Sobolev-type inequalities for a quadratic-plus-sextic potential on the line

(a) A particle on the line has H = −d²/dx² + V with V = x⁶/2 + x²/2 (ħ²/2m = 1). E₀ is its lowest energy. Bound E₀ from below by integrals over the classically allowed region.
(b) As in (a), with V = 9x⁶ + x²/2.

Bounds are rounded outwards (lower ones down, upper ones up), and integrals are rounded up. Gaps and percentages come from the rounded numbers as printed.

(a) The ground state has no node, so work among even states. By symmetry all formulas are written for x > 0.

On the line, a well −v binds with energy at most κ², where κ^(2p − 1) = Cₚ∫vᵖ, C₁ = 1/2, C₂ = 3/16 and C₃ = 5/36 (Keller's sharp form of Sobolev's inequality). V increases, so with μ = V(R) it is at least μ − v, where v = μ − V on |x| < R and 0 elsewhere.

With x = Rs, μ − V = a(1 − s⁶) + b(1 − s²), where a = R⁶/2 and b = R²/2. With Iₚ = ∫vᵖ over (0, R), E₀ ≥ μ − (2CₚIₚ)^(2/(2p − 1)).

I₁ = R(6a/7 + 2b/3) = 3R⁷/7 + R³/3. At R = 1, with each term rounded up, that is at most 0.4286 + 0.3334 = 0.762, so E₀ ≥ 1/2 + 1/2 − (0.762)² > 0.419.

I₂ = R(72a²/91 + 80ab/63 + 8b²/15) = 18R¹³/91 + 20R⁹/63 + 2R⁵/15. At R = 1.2, with each term rounded up, that is at most 2.117 + 1.639 + 0.332 = 4.088, so E₀ ≥ (1/2)·1.2⁶ + (1/2)·1.2² − ((3/8)·4.088)^(2/3) > 0.883.

I₃ = R(1296a³/1729 + 2512a²b/1365 + 1808ab²/1155 + 16b³/35) = 162R¹⁹/1729 + 314R¹⁵/1365 + 226R¹¹/1155 + 2R⁷/35. At R = 1.4, with each term rounded up, that is at most 56 + 35.8 + 8 + 0.7 = 100.5, so E₀ ≥ (1/2)·1.4⁶ + (1/2)·1.4² − ((5/18)·100.5)^(2/5) > 0.957.

Upper bound. The mean energy of any trial state is at least E₀. The state ψ = e^(−ax²/2) has ⟨xⁿ⁺²⟩/⟨xⁿ⟩ = (n + 1)/(2a), and kinetic energy a/2. So ⟨H⟩ = a/2 + 15/(16a³) + 1/(4a), which has a minimum near a = 1.62, and a = 3/2 gives E₀ ≤ 3/4 + 5/18 + 1/6 = 43/36 < 1.195.

A more flexible state does better. Take ψ = (1 + 5x²/6)φ with φ = e^(−5x²/4), so that ψ′/φ = −25x³/12 − 5x/6. Averaging over the normalized φ², ⟨xⁿ⁺²⟩/⟨xⁿ⟩ = (n + 1)/5, so ⟨x²⟩ = 1/5, ⟨x⁴⟩ = 3/25, ⟨x⁶⟩ = 3/25, ⟨x⁸⟩ = 21/125 and ⟨x¹⁰⟩ = 189/625. Then
  norm = ⟨25x⁴/36 + 5x²/3 + 1⟩ = 1/12 + 1/3 + 1 = 17/12
  kinetic = ⟨625x⁶/144 + 125x⁴/36 + 25x²/36⟩ = 25/48 + 5/12 + 5/36 = 155/144
  potential = ⟨25x¹⁰/72 + 5x⁸/6 + 61x⁶/72 + 5x⁴/6 + x²/2⟩ = 21/200 + 7/50 + 61/600 + 1/10 + 1/10 = 41/75
and E₀ ≤ (155/144 + 41/75)/(17/12) = 5843/5100 < 1.146.

So 0.957 ≤ E₀ ≤ 1.146, a gap of 17% of the zero-point energy. Numerically (uncertified) E₀ ≈ 1.1384. On the same scale the lower bounds 0.419, 0.883 and 0.957 miss it by 63%, 22% and 16%, and the upper bounds 1.195 and 1.146 by 5.0% and 0.67%.

(b) With x = Rs, μ − V = a(1 − s⁶) + b(1 − s²), where a = 9R⁶ and b = R²/2.

I₁ = R(6a/7 + 2b/3) = 54R⁷/7 + R³/3. At R = 0.7, with each term rounded up, that is at most 0.6354 + 0.1144 = 0.7498, so E₀ ≥ 9·0.7⁶ + (1/2)·0.7² − (0.7498)² > 0.74.

I₂ = R(72a²/91 + 80ab/63 + 8b²/15) = 5832R¹³/91 + 40R⁹/7 + 2R⁵/15. At R = 0.9, with each term rounded up, that is at most 16.3 + 2.22 + 0.08 = 18.6, so E₀ ≥ 9·0.9⁶ + (1/2)·0.9² − ((3/8)·18.6)^(2/3) > 1.53.

I₃ = R(1296a³/1729 + 2512a²b/1365 + 1808ab²/1155 + 16b³/35) = 944784R¹⁹/1729 + 33912R¹⁵/455 + 1356R¹¹/385 + 2R⁷/35. At R = 1, with each term rounded up, that is at most 546.5 + 74.6 + 3.6 + 0.1 = 624.8, so E₀ ≥ 9 + 1/2 − ((5/18)·624.8)^(2/5) > 1.63.

Upper bound. The state ψ = e^(−ax²/2) has ⟨xⁿ⁺²⟩/⟨xⁿ⟩ = (n + 1)/(2a), and kinetic energy a/2. So ⟨H⟩ = a/2 + 135/(8a³) + 1/(4a), which has a minimum near a = 3.21, and a = 3 gives E₀ ≤ 3/2 + 5/8 + 1/12 = 53/24 < 2.21.

A more flexible state does better. Take ψ = (1 + 5x²/3)φ with φ = e^(−5x²/2), so that ψ′/φ = −25x³/3 − 5x/3. Averaging over the normalized φ², ⟨xⁿ⁺²⟩/⟨xⁿ⟩ = (n + 1)/10, so ⟨x²⟩ = 1/10, ⟨x⁴⟩ = 3/100, ⟨x⁶⟩ = 3/200, ⟨x⁸⟩ = 21/2000 and ⟨x¹⁰⟩ = 189/20000. Then
  norm = ⟨25x⁴/9 + 10x²/3 + 1⟩ = 1/12 + 1/3 + 1 = 17/12
  kinetic = ⟨625x⁶/9 + 250x⁴/9 + 25x²/9⟩ = 25/24 + 5/6 + 5/18 = 155/72
  potential = ⟨25x¹⁰ + 30x⁸ + 187x⁶/18 + 5x⁴/3 + x²/2⟩ = 189/800 + 63/200 + 187/1200 + 1/20 + 1/20 = 1937/2400
and E₀ ≤ (155/72 + 1937/2400)/(17/12) = 21311/10200 < 2.09.

So 1.63 ≤ E₀ ≤ 2.09, a gap of 22% of the zero-point energy. Numerically (uncertified) E₀ ≈ 2.071. On the same scale the lower bounds 0.74, 1.53 and 1.63 miss it by 64%, 26% and 21%, and the upper bounds 2.21 and 2.09 by 6.7% and 0.92%.